A Schur complement for the transverse-field Ising model on a graph of five sites and seven bonds

The bonds ⟨ij⟩ are 1–2, 1–3, 1–4, 2–3, 2–4, 3–4, 4–5. With Pauli matrices, H = Σ J ZᵢZⱼ − Σ h Xᵢ. Enclose the lowest eigenvalue E₀ for
  (a) J = −1; h = 3
  (b) J = 2; h = 4 on site 5 and 1 elsewhere
  (c) J = −3 on 4–5, 2 on 1–2, 1–3, 2–3 and 1 elsewhere; h = 1

Bounds, including intermediate ones, are rounded outwards (lower ones down, upper ones up). Percentages come from the rounded numbers as printed.

(a) No off-diagonal element is positive, so by Perron–Frobenius some ground state is nonnegative and has every symmetry. Up to the site permutations (1 2 3) and (1 2), and flipping all spins, the amplitudes (with their weights) are ψ₁ on ↑↑↑↑↑ (2), ψ₂ on ↓↑↑↑↑ (6), ψ₃ on ↑↑↑↓↑ (2), ψ₄ on ↑↑↑↑↓ (2), ψ₅ on ↓↓↑↑↑ (6), ψ₆ on ↓↑↑↓↑ (6), ψ₇ on ↓↑↑↑↓ (6), ψ₈ on ↑↑↑↓↓ (2). The weight w counts the configurations that share an amplitude. H is symmetric for the squared norm Σ wψ², and ⟨H⟩ = Σ wψ(Hψ)/Σ wψ². On the amplitudes, H acts as
  (Hψ)₁ = −7ψ₁ − 9ψ₂ − 3ψ₃ − 3ψ₄
  (Hψ)₂ = −3ψ₁ − ψ₂ − 6ψ₅ − 3ψ₆ − 3ψ₇
  (Hψ)₃ = −3ψ₁ + ψ₃ − 9ψ₆ − 3ψ₈
  (Hψ)₄ = −3ψ₁ − 5ψ₄ − 9ψ₇ − 3ψ₈
  (Hψ)₅ = −6ψ₂ + ψ₅ − 3ψ₆ − 3ψ₇ − 3ψ₈
  (Hψ)₆ = −3ψ₂ − 3ψ₃ − 3ψ₅ + 3ψ₆ − 6ψ₇
  (Hψ)₇ = −3ψ₂ − 3ψ₄ − 3ψ₅ − 6ψ₆ + ψ₇
  (Hψ)₈ = −3ψ₃ − 3ψ₄ − 9ψ₅ − ψ₈

Single out ψ₁, which has the lowest diagonal entry. Call its index a, and write Hₐₖ for the coefficient of ψₖ in (Hψ)ₐ. The block Q of the other amplitudes has no positive off-diagonal element. So for any positive vector u, it exceeds the diagonal matrix of the ratios dₖ = (Qu)ₖ/uₖ by a sum of squares. Eliminating those amplitudes then proves H ≥ E, if E is below every dₖ and Σₖ HₐₖHₖₐ/(dₖ − E) ≤ Hₐₐ − E. With u = (7, 6, 10, 6, 5, 6, 7) the ratios are −76/7, −10, −25/2, −15, −78/5, −31/2, −109/7, and E = −16.11 passes:
  27/(−76/7 + 16.11) + 9/(−10 + 16.11) + 9/(−25/2 + 16.11) ≤ 9.1062 ≤ −7 + 16.11 = 9.11.

For an upper bound, ψ = (11, 6, 5, 9, 5, 4, 5, 6) has Hψ = (−173, −96, −82, −141, −76, −66, −79, −93) and ⟨H⟩ = (−3806 − 3456 − 820 − 2538 − 2280 − 1584 − 2370 − 1116)/(242 + 216 + 50 + 162 + 150 + 96 + 150 + 72) = −8985/569 ≤ −15.7908. Second-order perturbation theory, Hₐₐ − Σₖ HₐₖHₖₐ/(Hₖₖ − Hₐₐ), gives −7 − 9/2 − 9/8 − 9/2 = −17.125, provably too low.

Hence −16.11 ≤ E₀ ≤ −15.7908, a gap of 3.6% of the trial energy's depth below the best unsymmetrized configuration (at −7). Numerically (uncertified) E₀ ≈ −15.7985, so the lower bound has 98% of the slack.

(b) Now
  (Hψ)₁ = 14ψ₁ − 3ψ₂ − ψ₃ − 4ψ₄
  (Hψ)₂ = −ψ₁ + 2ψ₂ − 2ψ₅ − ψ₆ − 4ψ₇
  (Hψ)₃ = −ψ₁ − 2ψ₃ − 3ψ₆ − 4ψ₈
  (Hψ)₄ = −4ψ₁ + 10ψ₄ − 3ψ₇ − ψ₈
  (Hψ)₅ = −2ψ₂ − 2ψ₅ − 4ψ₆ − ψ₇ − ψ₈
  (Hψ)₆ = −ψ₂ − ψ₃ − 4ψ₅ − 6ψ₆ − 2ψ₇
  (Hψ)₇ = −4ψ₂ − ψ₄ − ψ₅ − 2ψ₆ − 2ψ₇
  (Hψ)₈ = −4ψ₃ − ψ₄ − 3ψ₅ + 2ψ₈

Single out ψ₆. With u = (1, …, 1) the ratios are 6, −5, −7, 2, −6, −8, −6, and E = −11.27 passes:
  1/(−5 + 11.27) + 3/(−7 + 11.27) + 16/(−6 + 11.27) + 4/(−8 + 11.27) ≤ 5.1214 ≤ −6 + 11.27 = 5.27.

With u = (2, 5, 7, 2, 8, 7, 5) the ratios are −1, −36/5, −36/7, −7, −19/4, −44/7, −44/5, and E = −10.55 passes:
  1/(−36/5 + 10.55) + 3/(−36/7 + 10.55) + 16/(−19/4 + 10.55) + 4/(−44/7 + 10.55) ≤ 4.5500 ≤ −6 + 10.55 = 4.55.

For an upper bound, ψ = (2, 7, 10, 2, 13, 20, 10, 6) has Hψ = (−11, −74, −106, −24, −136, −209, −103, −69) and ⟨H⟩ = (−44 − 3108 − 2120 − 96 − 10608 − 25080 − 6180 − 828)/(8 + 294 + 200 + 8 + 1014 + 2400 + 600 + 72) ≤ −10.4577. Second-order perturbation theory gives −6 − 1/8 − 3/4 − 4 − 1 = −11.875, provably too low.

Hence −10.55 ≤ E₀ ≤ −10.4577, a gap of 2.1% of the trial energy's depth below the best unsymmetrized configuration (at −6). Numerically E₀ ≈ −10.4619, so the lower bound has 95% of the slack.

(c) Now
  (Hψ)₁ = 6ψ₁ − 3ψ₂ − ψ₃ − ψ₄
  (Hψ)₂ = −ψ₁ − 4ψ₂ − 2ψ₅ − ψ₆ − ψ₇
  (Hψ)₃ = −ψ₁ + 6ψ₃ − 3ψ₆ − ψ₈
  (Hψ)₄ = −ψ₁ + 12ψ₄ − 3ψ₇ − ψ₈
  (Hψ)₅ = −2ψ₂ − 6ψ₅ − ψ₆ − ψ₇ − ψ₈
  (Hψ)₆ = −ψ₂ − ψ₃ − ψ₅ − 2ψ₇
  (Hψ)₇ = −ψ₂ − ψ₄ − ψ₅ − 2ψ₆ + 2ψ₇
  (Hψ)₈ = −ψ₃ − ψ₄ − 3ψ₅

Single out ψ₅. With u = (1, …, 1) the ratios are 1, −7, 1, 7, −4, −2, −2, and E = −8.95 passes:
  4/(−7 + 8.95) + 1/(−4 + 8.95) + 1/(−2 + 8.95) + 3/(−2 + 8.95) ≤ 2.8289 ≤ −6 + 8.95 = 2.95.

With u = (2, 8, 2, 1, 4, 3, 5) the ratios are −15/2, −41/8, −7/2, −4, −4, −11/3, −3/5, and E = −8.18 passes:
  4/(−41/8 + 8.18) + 1/(−4 + 8.18) + 1/(−11/3 + 8.18) + 3/(−3/5 + 8.18) ≤ 2.1660 ≤ −6 + 8.18 = 2.18.

For an upper bound, ψ = (3, 12, 2, 1, 18, 5, 4, 7) has Hψ = (−21, −96, −13, −10, −148, −40, −33, −57) and ⟨H⟩ = (−126 − 6912 − 52 − 20 − 15984 − 1200 − 792 − 798)/(18 + 864 + 8 + 2 + 1944 + 150 + 96 + 98) = −2157/265 ≤ −8.1396. Second-order perturbation theory gives −6 − 2 − 1/6 − 1/8 − 1/2 ≈ −8.792, provably too low.

Hence −8.18 ≤ E₀ ≤ −8.1396, a gap of 1.9% of the trial energy's depth below the best unsymmetrized configuration (at −6). Numerically E₀ ≈ −8.1432, so the lower bound has 91% of the slack.